64 particles with the Yukawa repulsion exp(−2r)/r in a periodic 3D cell

64 identical classical particles lie in a periodic cell of volume 64, which is a cube. They and their images interact by v(r) = exp(−2r)/r. Enclose e₀, the least value of the energy per particle e.

Bounds are rounded outwards (lower ones down, upper ones up). Gaps come from the printed bounds.

The edges are 4, 4, 4, and the wave exp(2πik·x) with indices (n₁ n₂ n₃) has k² = q/16, where q = n₁² + n₂² + n₃². Take Ewald's split v = s + w with s = ∫ exp(−τr²) exp(−1/τ) dτ/√(πτ) over τ > π, and let a hat denote the Fourier transform. Then e = b + ½ Σ s(r) + ½ Σ m ŵ(k). The first sum is over a particle's partners and images, averaged over particles, and the second over k ≠ 0, with m = |Σ exp(2πik·x)|²/4096. The constant is b = [ŵ(0) − w(0)]/2 = 0.84012. Both sums are nonnegative, so e₀ ≥ 0.8401.

A Bravais lattice fits if its reciprocal basis has integer indices with determinant ±64. The best found are:
basis | q | first three r (partners) | ½ Σ s | ½ Σ m ŵ | e, at most
(3 −2 2) (4 2 0) (1 −4 −2) | 17, 20, 21 | 1.038 (2), 1.097 (2), 1.118 (2) | 0.0213 | 0.0206 | 0.8821
(1 4 0) (0 2 −4) (4 1 −2) | 17, 20, 21 | 1.038 (2), 1.07 (2), 1.118 (2) | 0.0214 | 0.0206 | 0.8822
(3 1 3) (1 −3 3) (2 0 −4) | 19, 19, 20 | 1.046 (4), 1.159 (4), 1.173 (2) | 0.02151 | 0.02056 | 0.8822
(3 −1 3) (1 3 −3) (1 −4 −1) | 19, 19, 18 | 1.042 (2), 1.046 (2), 1.128 (2) | 0.0218 | 0.0209 | 0.8829
The best of 304 numerical descents is lower by 0.0011. A particle's nearest partners average 2 at 1.07, 2 at 1.09, 2 at 1.12, 4 at 1.15 and 2 at 1.18, and its verified energy gives e₀ ≤ 0.8810.

Following Delsarte and Yudin, move a function g(x) = Σ g_k cos(2πk·x)/64 from the first sum to the second. Both stay nonnegative if g lies below s summed over images and g_k ≥ −ŵ(k), and the bound rises by [g₀ − g(0)]/2. Linear programs find g, and Taylor bounds on boxes prove the inequality. Gaps are relative to the 0.0409 between b and the upper bound. Unused waves have g_k = 0, so their ½ Σ m ŵ is dropped, which is listed for the best trial on the same scale. The relaxed (dual) optimum can give an unused wave an impossible m ≤ −0.002, and the first with k² < 5.5 is named.
q up to | waves | lower bound | gap | dropped | violated | seconds
5 | 56 | 0.8414 | 97% | 49% | m(2 1 1) = −0.28 | 0.3
11 | 170 | 0.8533 | 68% | 49% | m(2 2 2) = −0.41 | 0.5
19 | 364 | 0.8586 | 55% | 35% | m(5 0 0) = −0.11 | 0.96
38 | 1020 | 0.8777 | 8.1% | under 0.1% | m(6 2 0) = −0.15 | 2.3
58 | 1862 | 0.8782 | 6.8% | under 0.1% | m(6 5 0) = −0.050 | 10
78 | 2944 | 0.8782 | 6.8% | under 0.1% | m(6 6 3) = −0.024 | 24
So 0.8782 ≤ e₀ ≤ 0.8810.

Some waves of the best certificate, with m averaged over those related by symmetry (uncertified; 0 means zero within the solvers' tolerance):
indices | number | q | k | ŵ | ŵ + g_k | m, relaxed | m, trial
(1 0 0) | 6 | 1 | 0.250 | 1.16 | 1.19 | 0 | 0
(1 1 0) | 12 | 2 | 0.354 | 0.691 | 0.712 | 0 | 0
(1 1 1) | 8 | 3 | 0.433 | 0.445 | 0.457 | 0 | 0
(3 1 0) | 24 | 10 | 0.791 | 0.0447 | 0.0343 | 0 | 0
(3 1 1) | 24 | 11 | 0.829 | 0.0339 | 0.0234 | 0 | 0
(2 2 2) | 8 | 12 | 0.866 | 0.0258 | 0.0155 | 0 | 0
(3 2 0) | 24 | 13 | 0.901 | 0.0197 | 0.0102 | 0 | 0
(3 2 1) | 48 | 14 | 0.935 | 0.0152 | 0.00640 | 0 | 0
(4 0 0) | 6 | 16 | 1.000 | 0.00908 | 0.00084 | 0 | 0.039
(3 2 2) | 24 | 17 | 1.031 | 0.00706 | 0.0012 | 0 | 0.055
(4 1 0) | 24 | 17 | 1.031 | 0.00706 | 0.00048 | 0 | 0
(3 3 0) | 12 | 18 | 1.061 | 0.00551 | 7.5×10⁻⁵ | 0 | 0
(4 1 1) | 24 | 18 | 1.061 | 0.00551 | 0.00018 | 0 | 0
(3 3 1) | 24 | 19 | 1.090 | 0.00431 | 0 | 0.089 | 0
(4 2 0) | 24 | 20 | 1.118 | 0.00338 | 0 | 0.13 | 0.20
(4 2 1) | 48 | 21 | 1.146 | 0.00265 | 0 | 0.097 | 0.074
(3 3 2) | 24 | 22 | 1.173 | 0.00209 | 0 | 0.073 | 0
(4 2 2) | 24 | 24 | 1.225 | 0.00130 | 4.5×10⁻⁵ | 0 | 0.11
(4 3 0) | 24 | 25 | 1.250 | 0.00103 | 0 | 0.037 | 0
(5 0 0) | 6 | 25 | 1.250 | 0.00103 | 0 | 0.18 | 0
Over all waves, and from unrounded values, the trial's ½ Σ (ŵ + g_k) m is 51% of the gap, with 29% from (3 2 2), and its pairs' s − g is the rest.

The infinite fcc crystal has e = 0.8802. That lies within the enclosure, so no frustration is proved.